A dilute three-dimensional Bose gas with a hard core and one repulsive step

Spinless bosons fill space, with ħ = mass = 1 and a pair potential v(r) that is infinite for r < 0.8, 9 up to r = 1 and 0 beyond. We bound the ground-state energy per particle, e, in the thermodynamic limit, at the densities n = 0.0001, n = 5×10⁻⁷, n = 10⁻⁹ and n = 5×10⁻¹⁸.

Bounds on e are rounded outwards (lower ones down, upper ones up), and the gaps between them come from the printed numbers. Each k² is rounded down.

Solve ∇²f = vf outwards, with sinh(κr)/r and cosh(κr)/r, κ = √v: κ = 3 gives f′/f = 4.586 at r = 1. Matching 1 − a/r gives the scattering length a = 4.586/5.586 = 0.8210. Energies marked * are in units of the dilute limit, 2πna.

Dyson's lemma. If −∇²f + vf = k²f has f > 0 and f′ ≥ 0 up to R, then integrating along rays in the other particles' Voronoi cells gives H ≥ k²X/2, where X counts the particles with a neighbour within R. The others form a packing, so their share is at most √2/(nR³) (Hales), and e ≥ k²(1 − share)/2.

From above, take such an f with f′(b) just above 0, scaled to 1 from b on. Its product over pairs has e = (n/2)∫g(v − ½∇²ln f) (Jackson–Feenberg). The bracket is nonnegative, and as f ≤ 1 the pair distribution obeys g ≤ f²/(1 − h)², with h = n∫(1 − f²). So e ≤ e₂/(1 − h)², where e₂ = (n/2)∫(f′² + vf²).

Quantity | n = 0.0001 | n = 5×10⁻⁷ | n = 10⁻⁹ | n = 5×10⁻¹⁸
na³ | 0.0000553 | 2.77×10⁻⁷ | 5.53×10⁻¹⁰ | 2.77×10⁻¹⁸
R | 30 | 180 | 1300 | 880000
k² | 0.0000958 | 4.25×10⁻⁷ | 1.12×10⁻⁹ | 3.61×10⁻¹⁸
packed share | 0.5238 | 0.485 | 0.644 | 0.415
e* ≥ | 0.0442 | 0.0424 | 0.0386 | 0.0409
b | 10 | 60 | 500 | 300000
h | 0.02155 | 0.00376 | 0.000517 | 9.29×10⁻⁷
e₂* | 1.10751 | 1.0166 | 1.0020 | 1.0000
e* ≤ | 1.1569 | 1.0243 | 1.0031 | 1.0001

Cells (Lieb–Yngvason). In Neumann cells of side ℓ, keep a share η of the kinetic energy, with gap Δ = ηπ²/(2ℓ²), and turn the rest into UX, with U = (1 − η)k²/2. In the constant state |0⟩ of p particles, let q be the chance that a pair is within R, and q₀ ≤ 1 its value without walls. Then ⟨X⟩ ≥ x = p(q/q₀)(1 − (1 − q₀)^(p−1)), and counting pairs gives ⟨X²⟩/⟨X⟩ ≤ w = min(p, p(p − 1)q[2 + (p − 2)(4q₀ + (p − 3)q)]/x). Since X ≥ X|0⟩⟨0|X/⟨X⟩, the cell's energy Eₚ is at least the smaller root of E² − (Δ + Uw)E + ΔUx, and E₁ = 0. If Eₚ ≥ μp − c up to a p at which Eₚ ≥ μp, superadditivity extends that to all p, and e ≥ μ − c/(nℓ³). The tables show a few p, and their x, w and Eₚ* use unrounded inputs.

n = 0.0001: ℓ = 28, R = 11, k² = 0.00212 and η = 0.41 give Δ* = 5.00, U* = 1.21 and q = 0.1561. Take μ* = 0.2675.
p | 2 | 4 | 6
x | 0.3122 | 1.438 | 2.835
w | 2.000 | 4.000 | 6.000
Eₚ* | 0.2643 | 0.9831 | 1.613
Eₚ* − μ*p | −0.2707 | −0.0869 | 0.008
The worst of all p ≤ 6 is p = 2, so e* ≥ 0.2675 − 0.2707/2.1952, which certifies 0.144.

n = 5×10⁻⁷: ℓ = 180, R = 56, k² = 0.0000144 and η = 0.25 give Δ* = 14.8, U* = 2.09 and q = 0.08650. Take μ* = 0.4808.
p | 2 | 3 | 7 | 11
x | 0.1730 | 0.4863 | 2.663 | 5.585
w | 2.000 | 2.673 | 7.000 | 11.00
Eₚ* | 0.2865 | 0.7671 | 3.131 | 5.315
Eₚ* − μ*p | −0.6751 | −0.6753 | −0.2346 | 0.0262
The worst of all p ≤ 11 is p = 3, so e* ≥ 0.4808 − 0.6753/2.916, which certifies 0.249.

n = 10⁻⁹: ℓ = 1900, R = 340, k² = 6.29×10⁻⁸ and η = 0.2 give Δ* = 53.0, U* = 4.88 and q = 0.01946. Take μ* = 0.82002.
p | 2 | 3 | 6 | 13 | 19
x | 0.03892 | 0.1154 | 0.5564 | 2.665 | 5.456
w | 2.000 | 2.121 | 2.746 | 5.919 | 10.89
Eₚ* | 0.16073 | 0.47428 | 2.2421 | 9.5236 | 15.584
Eₚ* − μ*p | −1.47931 | −1.98578 | −2.67802 | −1.13666 | 0.00362
The worst of all p ≤ 19 is p = 6, so e* ≥ 0.82002 − 2.67802/6.859, which certifies 0.429.

n = 5×10⁻¹⁸: ℓ = 2.4×10⁶, R = 120000, k² = 1.42×10⁻¹⁵ and η = 0.043 give Δ* = 1430, U* = 26.3 and q = 0.0004946. Take μ* = 1.683.
p | 2 | 35 | 70 | 179 | 288
x | 0.0009893 | 0.5836 | 2.347 | 15.05 | 37.97
w | 2.000 | 2.614 | 4.475 | 18.62 | 46.21
Eₚ* | 0.02514 | 14.81 | 59.40 | 364.4 | 756.1
Eₚ* − μ*p | −3.34086 | −44.095 | −58.41 | 63.143 | 271.396
The worst of all p ≤ 288 is p = 70, so e* ≥ 1.683 − 58.41/69.12, which certifies 0.837.

Result | n = 0.0001 | n = 5×10⁻⁷ | n = 10⁻⁹ | n = 5×10⁻¹⁸
e* ≥, cells reoptimized for Temple's Ux(Δ − Uw)/(Δ − Ux) | 0.113 | 0.221 | 0.402 | 0.836
best gap/upper bound | 88% | 76% | 57% | 16%